The order of the low levels of LiHeH⁴⁺ (line with spacings R and 2R, R = 1.25 bohr)

Two electrons move in the continuum around fixed nuclei: He, H and Li lie on a line in that order, with spacings R and 2R, where R = 1.25. In atomic units Ĥ = h₁ + h₂ + 1/r₁₂, with h = −∇²/2 − 2/r_He − 1/r_H − 3/r_Li. Energies omit the nuclear repulsion, 2/1.25 + 3/2.5 + 6/3.75 = 4.4. The point group is C∞v, of whose rotations about the z axis only multiples of 45° are used to sort the states. Levels are numbered 1¹Σ⁺, 2¹Σ⁺, … in each sector. How much of their order can be proved?

Bounds are rounded outwards (lower ones down, upper ones up). Gaps come from the printed numbers.

The states of h below −1.12 are counted by the eigenvalues above 1 of its Birman–Schwinger kernel. Expanding that in 1518 Sturmians, with a bound on the rest, shows that eigenvalue number 18 is at most 0.963, so there are only 17: 7×σ + 4×π + δ. Gaussian orbitals |i⟩ approximate those, and 6×σ + 3×π more allow for correlation. Bounds on their residuals prove h ≥ Σ eᵢ|i⟩⟨i| − 1.12(1 − P), where P projects on all 29. These are the main ones used below, with their radius about the centre of charge, their mean inverse distance from each kind of centre (which shows where they sit) and their e:

orbital | √⟨r²⟩ | ⟨1/r_He⟩ | ⟨1/r_H⟩ | ⟨1/r_Li⟩ | e
1σ | 1.75 | 0.27 | 0.40 | 3.00 | −5.440
2σ | 2.00 | 1.86 | 1.00 | 0.29 | −3.699
3σ | 1.54 | 0.78 | 1.00 | 0.55 | −2.632
1π | 2.11 | 0.34 | 0.47 | 0.67 | −2.077
4σ | 2.2 | 0.54 | 0.76 | 0.67 | −1.869
5σ | 2.8 | 0.28 | 0.37 | 0.78 | −1.837
2π | 2.4 | 0.56 | 0.56 | 0.44 | −1.787
6σ | 3.1 | 0.57 | 0.46 | 0.32 | −1.530

Without repulsion a configuration has its bare energy, the sum of its e. A state with an electron outside P is only known to lie above −5.440 − 1.12 = −6.560, a ceiling on every bound from these orbitals. Bazley's projection restores part of the repulsion: by Cauchy–Schwarz, 1/r₁₂ is at least the operator that is (Q r₁₂ Q)⁻¹ on a set Q of configurations and 0 elsewhere, so that replacement lowers every level. Here Q holds all 841 products, and the true Ĥ in the same space gives upper bounds (32 s). Each gap is relative to the level's distance below the one-electron ion at −5.436.

level | leading configuration (uncertified) | its bare energy | lower | upper | gap
1¹Σ⁺ | (1σ)² 96% | −5.440 − 5.440 = −10.880 | −9.314 | −9.143 | 4.6%
1³Σ⁺ | 1σ 2σ over 99% | −5.440 − 3.699 = −9.139 | −8.848 | −8.840 | 0.24%
2¹Σ⁺ | 1σ 2σ 99% | −5.440 − 3.699 = −9.139 | −8.847 | −8.838 | 0.26%
2³Σ⁺ | 1σ 3σ 96% | −5.440 − 2.632 = −8.072 | −7.614 | −7.605 | 0.41%
3¹Σ⁺ | 1σ 3σ 93% | −5.440 − 2.632 = −8.072 | −7.591 | −7.575 | 0.75%
1³Π | 1σ 1π 64% | −5.440 − 2.077 = −7.517 | −7.047 | −7.038 | 0.56%
1¹Π | 1σ 1π 58% | −5.440 − 2.077 = −7.517 | −7.040 | −7.030 | 0.63%
3³Σ⁺ | 1σ 4σ 71% | −5.440 − 1.869 = −7.309 | −6.848 | −6.830 | 1.3%
4¹Σ⁺ | 1σ 6σ 51% | −5.440 − 1.530 = −6.970 | −6.820 | −6.795 | 1.8%
2³Π | 1σ 2π 59% | −5.440 − 1.787 = −7.227 | −6.770 | −6.741 | 2.2%
2¹Π | 1σ 2π 49% | −5.440 − 1.787 = −7.227 | −6.738 | −6.696 | 3.3%
4³Σ⁺ | 1σ 5σ 51% | −5.440 − 1.837 = −7.277 | −6.686 | −6.653 | 2.7%

The same calculation puts every other level at −6.645 or above, so exactly 4·1 + 2·2 + 4·3 + 2·6 = 32 states lie lower, counting each level's spin and spatial degeneracy. The proved order is 1¹Σ⁺ < {1³Σ⁺, 2¹Σ⁺} < 2³Σ⁺ < 3¹Σ⁺ < {1³Π, 1¹Π} < 3³Σ⁺ < 4¹Σ⁺ < 2³Π < 2¹Π < 4³Σ⁺, with overlapping enclosures in braces. Repulsion puts 4¹Σ⁺ below 4³Σ⁺, although 1σ 6σ starts 0.307 above 1σ 5σ.

Separate Temple–Lehmann bounds with correlated Gaussians narrow 1¹Σ⁺ to [−9.1581444, −9.1581127], 1³Σ⁺ to [−8.8408263, −8.8408101], 2¹Σ⁺ to [−8.839244, −8.839157] and 1³Π to [−7.04021, −7.03904]. That sharpens the order to 1¹Σ⁺ < 1³Σ⁺ < 2¹Σ⁺ < 2³Σ⁺ < 3¹Σ⁺ < {1³Π, 1¹Π} < 3³Σ⁺ < 4¹Σ⁺ < 2³Π < 2¹Π < 4³Σ⁺.

Where one configuration makes up at least half of both a triplet and a singlet of the same symmetry, the best of these enclosures test Hund's rule. The means are those of the pure configuration in each spin:

configuration | levels | ⟨r₁₂⟩ | ⟨1/r₁₂⟩ | singlet − triplet | lower level
1σ 2σ | 1³Σ⁺, 2¹Σ⁺ | 3.54, 3.54 | 0.295, 0.296 | [0.0015661, 0.0016693] | triplet
1σ 3σ | 2³Σ⁺, 3¹Σ⁺ | 2.44, 2.40 | 0.495, 0.549 | [0.014, 0.039] | triplet
1σ 1π | 1³Π, 1¹Π | 2.04, 1.96 | 0.612, 0.692 | [−0.00096, 0.01021] | undecided